Sums of squares for the XXZ chain with second-neighbour Ising bonds

Each site n ∈ ℤ has a spin ½, with Pauli matrices Xₙ, Yₙ, Zₙ, and

H = Σₙ [XₙXₙ₊₁ + YₙYₙ₊₁ + 0.5 ZₙZₙ₊₁ + ZₙZₙ₊₂].

Bound the ground-state energy per site, e, by writing H as a constant plus squares.

Bounds are rounded outwards (lower ones down, upper ones up), but values after ≈ are rounded to the nearest. Gaps come from the printed numbers.

Term by term, e ≥ −3.5. Anticommuting terms do better: (X₁X₂ + Z₁Z₃ + Y₂Y₃)² = 3, which leaves 0.5Z₁Z₂, so e ≥ −0.5 − √3 ≥ −2.233.

A square A†A has a nonnegative mean, and a Pauli string's lies in [−1, 1]. Write ≃ for equality once summed over translates.
A = 6 + 3X₁X₂ + 3Y₁Y₂ + 2Z₂Z₃ + 3Z₁Z₃ has A†A = 67 + 36X₁X₂ + 36Y₁Y₂ − 6Z₁Z₂ + 24Z₂Z₃ + 36Z₁Z₃ ≃ 67 + 36X₁X₂ + 36Y₁Y₂ + 18Z₁Z₂ + 36Z₁Z₃.
The summand of H is then ≃ (1/36) A†A − 67/36, so e ≥ −67/36 ≈ −1.8611.

A better choice:
B = 6 + 2X₂X₃ + 3Y₂Y₃ + 3Z₃Z₄ − X₁X₃ + 4Z₃Z₅ has B†B = 75 − 4X₁X₂ + 24X₂X₃ + 36Y₂Y₃ − 12Z₂Z₃ + 36Z₃Z₄ + 24Z₄Z₅ − 12X₁X₃ + 48Z₃Z₅ ≃ 75 + 20X₁X₂ + 36Y₁Y₂ + 48Z₁Z₂ − 12X₁X₃ + 48Z₁Z₃.
C = 1 + 2X₁X₂ − 2Z₁Z₂ + 2X₂X₃ + 2Y₂Y₃ − 3Z₂Z₃ + 2X₁X₃ has C†C = 30 + 12X₁X₂ + 8Y₁Y₂ − 4Z₁Z₂ + 24X₂X₃ + 16Y₂Y₃ − 14Z₂Z₃ + 12X₁X₃ + 12Z₁Z₃ ≃ 30 + 36X₁X₂ + 24Y₁Y₂ − 18Z₁Z₂ + 12X₁X₃ + 12Z₁Z₃.
The summand of H is then ≃ (1/60) B†B + (1/60) C†C − 7/4 + (1/15) X₁X₂, so e ≥ −7/4 − 1/15 = −109/60 ≈ −1.8167.

A better choice:
D = 8 + X₂X₃ + Y₂Y₃ + 3Z₂Z₃ + 5Z₃Z₄ − 2X₁X₃ − 2Y₁Y₃ + Z₂Z₄ + 4Z₃Z₅ has D†D = 125 − 4X₁X₂ − 4Y₁Y₂ + 10X₂X₃ + 10Y₂Y₃ + 56Z₂Z₃ + 86Z₃Z₄ + 40Z₄Z₅ − 32X₁X₃ − 32Y₁Y₃ − 8Z₁Z₃ + 46Z₂Z₄ + 64Z₃Z₅ + 24Z₂Z₅ − 4X₁Z₂X₃Z₄ − 4Y₁Z₂Y₃Z₄ + 8Z₂Z₃Z₄Z₅ ≃ 125 + 6X₁X₂ + 6Y₁Y₂ + 182Z₁Z₂ − 32X₁X₃ − 32Y₁Y₃ + 102Z₁Z₃ + 24Z₁Z₄ − 4X₁Z₂X₃Z₄ − 4Y₁Z₂Y₃Z₄ + 8Z₁Z₂Z₃Z₄.
E = 1 − 2Z₁Z₂ − X₂X₃ − Y₂Y₃ + 2Z₂Z₃ + 3Z₃Z₄ − X₁X₃ − Y₁Y₃ − 2Z₁Z₃ + 3Z₂Z₄ has E†E = 35 + 2X₁X₂ + 2Y₁Y₂ − 12Z₁Z₂ + 2X₂X₃ + 2Y₂Y₃ + 28Z₂Z₃ + 18Z₃Z₄ − 6X₁X₃ − 6Y₁Y₃ − 14Z₁Z₃ + 18Z₂Z₄ − 24Z₁Z₄ − 6X₁Z₂X₃Z₄ − 6Y₁Z₂Y₃Z₄ − 24Z₁Z₂Z₃Z₄ ≃ 35 + 4X₁X₂ + 4Y₁Y₂ + 34Z₁Z₂ − 6X₁X₃ − 6Y₁Y₃ + 4Z₁Z₃ − 24Z₁Z₄ − 6X₁Z₂X₃Z₄ − 6Y₁Z₂Y₃Z₄ − 24Z₁Z₂Z₃Z₄.
F = 8 + 6X₁X₂ + 6Y₁Y₂ − 6Z₁Z₂ + 4X₂X₃ + 4Y₂Y₃ − 4Z₂Z₃ + 2X₁X₃ + 2Y₁Y₃ + 3Z₂Z₄ has F†F = 237 + 184X₁X₂ + 184Y₁Y₂ − 168Z₁Z₂ + 120X₂X₃ + 120Y₂Y₃ − 96Z₂Z₃ − 24Z₃Z₄ + 80X₁X₃ + 80Y₁Y₃ + 40Z₁Z₃ + 48Z₂Z₄ − 36Z₁Z₄ + 12X₁Z₂X₃Z₄ + 12Y₁Z₂Y₃Z₄ ≃ 237 + 304X₁X₂ + 304Y₁Y₂ − 288Z₁Z₂ + 80X₁X₃ + 80Y₁Y₃ + 88Z₁Z₃ − 36Z₁Z₄ + 12X₁Z₂X₃Z₄ + 12Y₁Z₂Y₃Z₄.
The summand of H is then ≃ 0.0071 D†D + 0.0024 E†E + 0.00303 F†F − 1.68961 + 0.02668 X₁X₂ + 0.02668 Y₁Y₂ − 0.00116 Z₁Z₂ − 0.0008 X₁X₃ − 0.0008 Y₁Y₃ − 0.00044 Z₁Z₃ − 0.00372 Z₁Z₄ + 0.00644 X₁Z₂X₃Z₄ + 0.00644 Y₁Z₂Y₃Z₄ + 0.0008 Z₁Z₂Z₃Z₄, so e ≥ −1.76357, after subtracting the sizes of the leftover strings.

Matrix-product states of bond dimension χ give e ≤ −1.459 (χ = 2), −1.553 (χ = 4), −1.563 (χ = 8) and −1.565 (χ = 16 to 32). From its unrounded means, the best has ⟨D†D⟩ = 15.9, ⟨E†E⟩ = 6.4 and ⟨F†F⟩ = 9.8. With their weights these contribute 0.113 + 0.015 + 0.030 = 0.158 to its excess of about 0.199 over −1.76357, and the leftover strings the rest. The best product state found has −1.001, which puts the correlation energy at about 0.564. Gaps to −1.565 below are fractions of that.

A semidefinite program finds the best squares built from all strings, of limited length, in a window of sites, with leftover terms of H bounded by their size:

most factors | most sites spanned | window | strings | e ≥ | gap | time
1 | 1 | 4 | 13 | −3.032 | 260% | 0.02 s
1 | 1 | 12 | 37 | −3.032 | 260% | 0.02 s
2 | 2 | 4 | 40 | −1.851 | 51% | 0.03 s
2 | 2 | 10 | 112 | −1.671 | 19% | 0.07 s
2 | 3 | 6 | 100 | −1.665 | 18% | 0.06 s
3 | 3 | 4 | 112 | −1.851 | 51% | 0.04 s
3 | 3 | 6 | 208 | −1.636 | 13% | 0.2 s
2 | 3 | 10 | 184 | −1.641 | 13% | 0.2 s
3 | 3 | 8 | 304 | −1.622 | 10% | 0.9 s
3 | 3 | 12 | 496 | −1.602 | 6.6% | 6 s
3 | 4 | 6 | 397 | −1.632 | 12% | 0.5 s
4 | 4 | 6 | 640 | −1.632 | 12% | 2 s

So −1.602 ≤ e ≤ −1.565. The lower bound comes from the row (3, 3, 12), by a separate certificate that is not printed.

uncertified mean | best row's optimum | trial state
XₙXₙ₊₁ | −0.582 | −0.586
YₙYₙ₊₁ | −0.582 | −0.586
ZₙZₙ₊₁ | −0.304 | −0.309
ZₙZₙ₊₂ | −0.286 | −0.239
XₙXₙ₊₂ | 0.439 | 0.425
YₙYₙ₊₂ | 0.439 | 0.424
ZₙZₙ₊₃ | 0.057 | 0.044
XₙZₙ₊₁Xₙ₊₂Zₙ₊₃ | −0.243 | −0.216
YₙZₙ₊₁Yₙ₊₂Zₙ₊₃ | −0.243 | −0.216